The 4dπ level of He⁺ beside an antiproton at R = 40 bohr

An electron in ℝ³ has H = −½Δ − 2/r_A + 1/r_B in atomic units, with A and B fixed 40 apart. In ξ = (r_A+r_B)/40 and η = (r_B−r_A)/40, 4dπ has axial angular momentum m = 1, one node in ξ and one node in η. We enclose the 4dπ eigenvalue E.

Bounds are rounded outwards (lower ones down, upper ones up). Gaps and percentages come from the printed numbers, unless stated otherwise.

At R = 0 the level is the 4d state of charge 1, at −1/32. At large R, 4dπ becomes A's n = 4 parabolic state with n₁ = 1, n₂ = 1, at −1/8. The multipole series −1/8 + 1/R − 30/R³ estimates −0.100469, without proof.

With E = −(1/800)p², 2r_Ar_B(H−E) splits into
X = −∂(ξ²−1)∂ + 1/(ξ²−1) + p²(ξ²−1) − 40ξ on ξ > 1 and Y = −∂(1−η²)∂ + 1/(1−η²) + p²(1−η²) − 120η on |η| < 1.
Let α be X's second eigenvalue, and β Y's second. Both grow with p, and they cancel at the p of 4dπ. So any p and λ with α ≥ λ ≥ −β prove E ≥ −(1/800)p², and the reverse inequalities prove the reverse.

For a lower bound take p = 9.2 and λ = 32, and put ν = 40/2p = 50/23 and x = 18.4(ξ−1). Expand in Laguerre functions, f = √x e^(−x/2) Σ cₖLₖ⁽¹⁾(x), whose squared norms go as the binomials C(k+1,1). X is the diagonal 36.8(k+1) − ν(ν−1) − 40, plus D†D with D = x d/dx + x/2 − 27/23, minus 9.2/(x+36.8). D†D is a sum of squares that link neighbouring k. The last term is −1/4 plus more squares, since f²x/(x+36.8) is the minimum of (f−d)² + xd²/36.8 over a second series d with coefficients dₖ. Dropping the squares that reach k ≥ 3 can only lower X − 32. It leaves a diagonal tail ≥ 72.3 and this form, exact in the proof and rounded here:
−38.00c₀² − 2.404c₁² + 106.8c₂² + (0.6739c₀ + 2c₁)² + 2(−0.3261c₁ + 3c₂)² + 0.25(c₀ − d₀)² + 0.5(c₁ − d₁)² + 0.75(c₂ − d₂)² + 0.01359(d₀ − d₁)² + 0.04076(d₁ − d₂)².
Gaussian elimination, here and below on the exact form, gives the pivots 0.264 (d₀), −37.5 (c₀), 0.554 (d₁), 1.90 (c₁), 0.787 (d₂), 123 (c₂). Each negative one counts an eigenvalue under λ, and with one negative pivot, α ≥ 32.

On series Σ (2l+1)uₗPₗ⁽¹⁾(η) of associated Legendre functions, Y + 32 has the form Σ C(l+1,2)[(2l+1)(l²+l−88)uₗ² + 120(l+2)(uₗ−uₗ₊₁)² + 84.64(l+2)(l+3)(uₗ−uₗ₊₂)²/(2l+3)]. Dropping the squares that reach l ≥ 12 leaves a tail ≥ 68 and this symmetric 11×11 band matrix:
l | diagonal | to l+1 | to l+2 | pivot
1 | 305.1 | −360 | −203.1 | 305
2 | 1295 | −1440 | −725.5 | 871
3 | 3744 | −3600 | −1693 | 369
4 | 8637 | −7200 | −3232 | −59758
5 | 17392 | −12600 | −5469 | 24835
6 | 31965 | −20160 | −8532 | 27295
7 | 54976 | −30240 | −12547 | 35099
8 | 89820 | −43200 | −17641 | 47523
9 | 140798 | −59400 | −23941 | 69063
10 | 181651 | −79200 | – | 81539
11 | 169933 | – | – | 21050
With one negative pivot, β ≥ −32 and E ≥ −(1/800)(9.2)² ≥ −0.1058.

For an upper bound keep every square, but set the coefficients with k ≥ 3 or l ≥ 12 to zero, which can only raise α and β. At p = 8.9, λ = 30.5 and ν = 200/89, X − 30.5 gives
−37.95c₀² − 4.705c₁² + 99.74c₂² + (0.7472c₀ + 2c₁)² + 2(−0.2528c₁ + 3c₂)² + 3(−1.253c₂)² + 0.25(c₀ − d₀)² + 0.5(c₁ − d₁)² + 0.75(c₂ − d₂)² + 0.01404(d₀ − d₁)² + 0.04213(d₁ − d₂)² + 0.08427d₂²,
with pivots 0.264 (d₀), −37.4 (c₀), 0.555 (d₁), −0.469 (c₁), 0.876 (d₂), 128 (c₂), so α < 30.5. Y + 30.5 gives Σ C(l+1,2)[(2l+1)(l²+l−89.5)uₗ² + 120(l+2)(uₗ−uₗ₊₁)² + 79.21(l+2)(l+3)(uₗ−uₗ₊₂)²/(2l+3)]:
l | diagonal | to l+1 | to l+2 | pivot
1 | 287.6 | −360 | −190.1 | 288
2 | 1226 | −1440 | −678.9 | 776
3 | 3559 | −3600 | −1584 | −195
4 | 8248 | −7200 | −3024 | 139087
5 | 16685 | −12600 | −5118 | 21272
6 | 30801 | −20160 | −7984 | 24119
7 | 53190 | −30240 | −11742 | 29998
8 | 87223 | −43200 | −16509 | 36802
9 | 137174 | −59400 | −22405 | 41113
10 | 208335 | −79200 | – | 23428
11 | 307139 | – | – | −380087
With 2 negative pivots, β < −30.5 and E < −0.0990.

Keeping N Laguerre and L Legendre terms, and tuning p, gives these bounds on E. The spreads are the distances between the two bounds on α, and on β, at the true p.
N | L | α spread | β spread | lower | upper | gap/(−E) | time
0 | 0 | – | – | −0.465 | none | – | 6 ms
3 | 3 | 0.0006 | 178 | −0.366 | −0.019 | 345% | 10 ms
3 | 5 | 0.0006 | 94 | −0.262 | −0.056 | 205% | 9 ms
3 | 7 | 0.0006 | 32 | −0.150 | −0.082 | 68% | 8 ms
3 | 9 | 0.0006 | 13 | −0.121 | −0.096 | 25% | 9 ms
3 | 11 | 0.0006 | 2 | −0.1033 | −0.1000 | 3.3% | 8 ms
3 | 13 | 0.0006 | 0.1 | −0.10069 | −0.10053 | 0.16% | 10 ms
3 | 15 | 0.0006 | 0.003 | −0.1005579 | −0.1005528 | 0.0051% | 9 ms
4 | 17 | 5×10⁻⁶ | 4×10⁻⁵ | −0.100553587 | −0.100553517 | 7.0×10⁻⁵% | 10 ms
The first row, with no squares, solves 8p + 20/p − 400/p² = 154.25. With long cuts but one whole group of squares omitted, the bound is −0.223 without 120(1−η) (122% too low), −0.190 without p²(1−η²) (89% too low), −0.1038 without D†D (3.2% too low) and −0.100589 without the differences of the dₖ (0.035% too low). The estimate −0.100469 was 0.084% too high.

Uncertified, the eigenfunctions of X and Y for 4dπ have ⟨ξ⟩ = 1.214, ⟨ξ²⟩ = 1.499, ⟨η⟩ = 0.817 and ⟨η²⟩ = 0.683. So ⟨1/r_A⟩ = (1/20)(1.214 + 0.817)/(1.499 − 0.683) = 0.124, ⟨1/r_B⟩ = (1/20)(1.214 − 0.817)/(1.499 − 0.683) = 0.0243. Their unrounded values give ⟨−½Δ⟩ = 0.124 and, by the virial theorem, dE/dR = −0.00058.

Going through the united atom's n = 4 shell, cuts that reach a gap of 0.01% before rounding give:
level | ξ, η nodes | p | N | L | E
4sσ | 3, 0 | 9.2 | 7 | 13 | [−0.10466, −0.10465]
4pσ | 2, 1 | 9.0 | 5 | 15 | [−0.10216, −0.10214]
4pπ | 2, 0 | 9.1 | 5 | 13 | [−0.10350, −0.10349]
4dσ | 1, 2 | 8.9 | 3 | 17 | [−0.098638, −0.098634]
4dπ | 1, 1 | 9.0 | 3 | 15 | [−0.10056, −0.10055]
4dδ | 1, 0 | 9.0 | 4 | 13 | [−0.10214, −0.10213]
4fσ | 0, 3 | 8.6 | 2 | 18 | [−0.093163, −0.093156]
4fπ | 0, 2 | 8.8 | 2 | 17 | [−0.096251, −0.096249]
4fδ | 0, 1 | 8.9 | 2 | 15 | [−0.098633, −0.098629]
4fφ | 0, 0 | 9.0 | 2 | 13 | [−0.10054, −0.10053]
This proves 4sσ < 4pπ < (4pσ, 4dδ, overlapping) < 4dπ < 4fφ < 4dσ < 4fδ < 4fπ < 4fσ.